Thermal magnetization of the spin-½ Heisenberg ferromagnet in a field on the diamond lattice at T = 12

The infinite diamond lattice has sites A and B in each cell (x,y,z). The bonds are A–B, A–B(−1,0,0), A–B(0,−1,0), A–B(0,0,−1) and their translates, where a bare letter means cell 0. Each site has Pauli matrices σ = (X, Y, Z), and H is the sum of −σᵢ·σⱼ over bonds and −Zᵢ over sites. Bound ⟨Z₁⟩, where spin 1 is on A, in any equilibrium state at temperature T = 12 that has all of H's symmetries.

Bounds are rounded outwards (lower ones down, upper ones up), unless marked "about". Gaps come from the printed numbers.

In equilibrium no local operator a can lower the free energy, which gives the energy–entropy balance ⟨a†[H,a]⟩/T ≥ ⟨a†a⟩ ln(⟨a†a⟩/⟨aa†⟩). The right side is convex, and so at least its tangent (1 + t)⟨a†a⟩ − c⟨aa†⟩ whenever c ≥ eᵗ.

Number the nearby sites 2 = B, 3 = B(−1,0,0), 4 = B(0,−1,0), 5 = B(0,0,−1), 6 = A(1,0,0), 7 = A(0,1,0), 8 = A(0,0,1). Then [H, X₁] = 2iZ₁Y₂ − 2iY₁Z₂ + 2iZ₁Y₃ − 2iY₁Z₃ + 2iZ₁Y₄ − 2iY₁Z₄ + 2iZ₁Y₅ − 2iY₁Z₅ − 2iY₁ and [H, Z₁] = 2iY₁X₂ − 2iX₁Y₂ + 2iY₁X₃ − 2iX₁Y₃ + 2iY₁X₄ − 2iX₁Y₄ + 2iY₁X₅ − 2iX₁Y₅, and so on. Symmetry, with complex conjugation, reduces the averages needed below to m₁ = ⟨Z₁⟩, m₂ = ⟨Z₁Z₂⟩, m₃ = ⟨X₁X₂⟩, m₄ = ⟨Z₂Z₃⟩, m₅ = ⟨X₁X₂Z₃⟩ and m₆ = ⟨Z₁X₂X₃⟩. Each inequality is scaled to whole numbers.

For a lower bound:
a = X₁X₂ + Y₁Y₂ has ⟨a†a⟩ = 2 − 2m₂, ⟨aa†⟩ = 2 − 2m₂ and ⟨a†[H,a]⟩ = 24m₂ + 24m₃ − 24m₄, and with t = 0, c = 1 gives m₂ + m₃ − m₄ ≥ 0.
a = X₂ + iY₂ + X₁ + iY₁ has ⟨a†a⟩ = 4 − 4m₁ + 4m₃, ⟨aa†⟩ = 4 + 4m₁ + 4m₃ and ⟨a†[H,a]⟩ = −8 − 16m₁ + 24m₂ + 16m₃ − 24m₅ + 24m₆, and with t = 0, c = 1 gives −1 + 10m₁ + 3m₂ + 2m₃ − 3m₅ + 3m₆ ≥ 0.
a = X₂ + iY₂ − X₁ − iY₁ has ⟨a†a⟩ = 4 − 4m₁ − 4m₃, ⟨aa†⟩ = 4 + 4m₁ − 4m₃ and ⟨a†[H,a]⟩ = −8 − 32m₁ + 40m₂ + 48m₃ + 24m₅ − 24m₆, and with t = 0, c = 1 gives −1 + 8m₁ + 5m₂ + 6m₃ + 3m₅ − 3m₆ ≥ 0.
a = X₂ − X₁ + iY₁Z₂ − iZ₁Y₂ has ⟨a†a⟩ = 4 + 4m₂, ⟨aa†⟩ = 4 − 4m₂ − 8m₃ and ⟨a†[H,a]⟩ = 16 + 16m₁ + 40m₂ + 48m₃ + 24m₄, and with t = 1/2, c = 5/3 gives 3 + 2m₁ − 14m₂ − 14m₃ + 3m₄ ≥ 0.
Added with weights 24, 11, 11, 8, these make 2 + 214m₁ ≥ 0. So m₁ ≥ −1/107, about −0.009.

For an upper bound:
a = X₂ − iY₂ + X₁ − iY₁ has ⟨a†a⟩ = 4 + 4m₁ + 4m₃, ⟨aa†⟩ = 4 − 4m₁ + 4m₃ and ⟨a†[H,a]⟩ = 8 + 32m₁ + 24m₂ + 32m₃ + 24m₅ − 24m₆, and with t = 1/2, c = 5/3 gives 2 − 15m₁ + 3m₂ + 5m₃ + 3m₅ − 3m₆ ≥ 0.
a = X₂ − iY₂ − X₁ + iY₁ has ⟨a†a⟩ = 4 + 4m₁ − 4m₃, ⟨aa†⟩ = 4 − 4m₁ − 4m₃ and ⟨a†[H,a]⟩ = 8 + 48m₁ + 40m₂ + 32m₃ − 24m₅ + 24m₆, and with t = 1/2, c = 5/3 gives 2 − 13m₁ + 5m₂ + 3m₃ − 3m₅ + 3m₆ ≥ 0.
a = X₂ − X₁ + iY₁Z₂ − iZ₁Y₂ has ⟨a†a⟩ = 4 + 4m₂, ⟨aa†⟩ = 4 − 4m₂ − 8m₃ and ⟨a†[H,a]⟩ = 16 + 16m₁ + 40m₂ + 48m₃ + 24m₄, and with t = 1/2, c = 5/3 gives 3 + 2m₁ − 14m₂ − 14m₃ + 3m₄ ≥ 0.
Added with weights 7, 7, 4, these make 40 − 188m₁ + 12m₄ ≥ 0. As no m exceeds 1 in size, m₁ ≤ 13/47, about 0.277.

Imposing this for every a on k connected sites, at 12 equally spaced t up to ±0.6875, with stationarity and positive density matrices on k + 1 sites, is a semidefinite program. Gaps are relative to the last interval's midpoint, 0.114.
k | shapes of k sites | unknown averages | m₁ ≥ | m₁ ≤ | gap | time
1 | 1 | 3 | −0.246 | 0.400 | 567% | 0.07 s
2 | 1 | 8 | 0.022 | 0.196 | 153% | 0.1 s
3 | 1 | 45 | 0.056 | 0.171 | 101% | 2 s

At k = 3, the range is [−1.000, 1.000] without the balance inequalities, [0.031, 0.354] with only the negative t, [0.047, 0.171] with only the positive t, and [0.054, 0.177] with four t up to ±0.5625. Leaving out stationarity changes neither end by as much as 0.001. At other temperatures, with the t spaced to suit, it is [0.019, 0.026] at T = 48, [0.036, 0.062] at T = 24, [0.018, 0.508] at T = 6 and [−0.297, 0.899] at T = 3.